The one-dimensional soft-Coulomb model of [H–Li–H]²⁺

Three electrons on a continuous line repel by w(r) = 1/√(r² + 1), in atomic units. Fixed nuclei of charges 1, 3 and 1 at x = −4, 0 and 4 attract each with v(x) = −1/√((x + 4)² + 1) − 3/√(x² + 1) − 1/√((x − 4)² + 1). E is the lowest doublet, and E′ the lowest quartet. Nuclear repulsion is not included.

Bounds, including those on v, orbital energies and Onsager's cost, are rounded outwards (lower ones down, upper ones up). Gaps and the percentage recovered come from the printed numbers.

Cutting the line at ±11 with Neumann conditions can only lower E, and v ≥ −0.480 outside. With one, two or three electrons out there, their repulsion dropped and the rest bounded as below, the energy is at least −4.905 − 0.480 = −5.385, −2.836 − 2 × 0.480 = −3.796 or −3 × 0.480 = −1.440. So a lower bound for |x| < 11 holds on the whole line, up to −5.385.

At the nuclei, v(0) = −1/√17 − 3 − 1/√17 = −3.485 and v(4) = −1/√65 − 3/√17 − 1 = −1.852. Inside the cuts, orbitals 1 to 6 have energies of at least −2.836, −1.939, −1.646, −1.469, −1.174, −0.901. Dropping w gives E ≥ −2 × 2.836 − 1.939 = −7.611.

Onsager: w is positive definite, so the three electrons with countercharges 0.4, 1.7 and 0.4 at −4, 0 and 4 have energy ≥ 0, self-terms included. In place of their repulsion, v becomes −0.6/√((x + 4)² + 1) − 1.3/√(x² + 1) − 0.6/√((x − 4)² + 1), at a cost of ½(3 + 0.4² + 1.7² + 0.4²)w(0) + 1.36w(4) + 0.16w(8) ≤ 3.455. The new levels inside the cuts give E ≥ −2 × 1.219 − 0.846 − 3.455 = −6.739, recovering 53% of w's effect (about 1.63).

A preliminary trial state gives E ≤ −5.98. Bazley's inequality w ≥ P[P(w + c)⁻¹P]⁻¹P − c holds for any projection P and shift c > 0. If P keeps the orbital products with energy under the cutoff −5.98 + 3c, all others stay at or above −5.98, and a finite matrix gives the bound. Projected singly, the pairs in the orbitals (1,1,2), even or odd under exchange, would trade means for harmonic means:
pair | number | ⟨w⟩ | 1/⟨1/(w + 0.2)⟩ − 0.2
(1,1) even | 1 | 0.788 | 0.746
(1,2) odd | 1.5 | 0.576 − 0.081 ≈ 0.495 | 0.454
(1,2) even | 0.5 | 0.576 + 0.081 ≈ 0.657 | 0.583
First order is about −7.611 + 0.788 + 1.5 × 0.495 + 0.5 × 0.657 ≈ −5.752. The cutoff −5.38 keeps 34 doublets and gives −5.997. The best trial state's main configurations in the first eight orbitals have these uncertified weights.
orbitals | energy | in that matrix's lowest state | in the best trial state
(1,1,2) | −2 × 2.836 − 1.939 = −7.611 | 0.5497 | 0.5445
(1,1,4) | −2 × 2.836 − 1.469 = −7.141 | 0.4181 | 0.4185
(1,2,3) | −2.836 − 1.939 − 1.646 = −6.421 | 0.0251 | 0.0263
(1,1,6) | −2 × 2.836 − 0.901 = −6.573 | 0.0036 | 0.0035
(1,3,4) | −2.836 − 1.646 − 1.469 = −5.951 | 0.0021 | 0.0024
(2,2,4) | −2 × 1.939 − 1.469 = −5.347 | left out | 0.0018
(1,2,5) | −2.836 − 1.939 − 1.174 = −5.949 | 0.0008 | 0.0010
all others | – | 0.0006 | 0.0020

Rayleigh–Ritz with walls at ±11 gives upper bounds, and gaps are relative to w's effect, 1.63.
c | cutoff | Neumann states | lower | upper | gap | time
0.2 | −5.38 | 34 | −5.997 | −5.975 | 1.3% | 20 ms
0.5 | −4.48 | 99 | −5.9869 | −5.9808 | 0.37% | 60 ms
1 | −2.98 | 361 | −5.9837 | −5.9822 | 0.092% | 0.14 s
1.5 | −1.48 | 893 | −5.98299 | −5.98248 | 0.031% | 0.48 s
At the fixed cutoff −2.98, c = 0.05 gives −5.9863, c = 0.5 gives −5.9845, c = 1 gives −5.9837 and c = 1.1 gives only the omitted states' −2.98 − 3 × 1.1 = −6.28. Altogether −5.98299 ≤ E ≤ −5.98248.

The same method encloses the other state.
state | bound without w (inside the cuts) | main orbitals and weight | lower | upper | minus E
lowest quartet | −6.421 | (1,2,3), 72% | −5.419681 | −5.419607 | [0.562799, 0.563383]

Moving the three nuclei gives:
spacings | nuclear repulsion | that plus E | E′ − E
3, 3 | 6w(3) + w(6) = 2.0618 | [−4.4064, −4.4049] | [0.60816, 0.60996]
3.5, 3.5 | 6w(3.5) + w(7) = 1.7897 | [−4.4070, −4.4055] | [0.56831, 0.57013]
4, 4 | 6w(4) + w(8) = 1.579248 | [−4.40375, −4.40323] | [0.562799, 0.563383]
4.5, 4.5 | 6w(4.5) + w(9) = 1.4120 | [−4.4044, −4.4028] | [0.57667, 0.57833]
5.5, 5.5 | 6w(5.5) + w(11) = 1.1638 | [−4.4133, −4.4117] | [0.62766, 0.62973]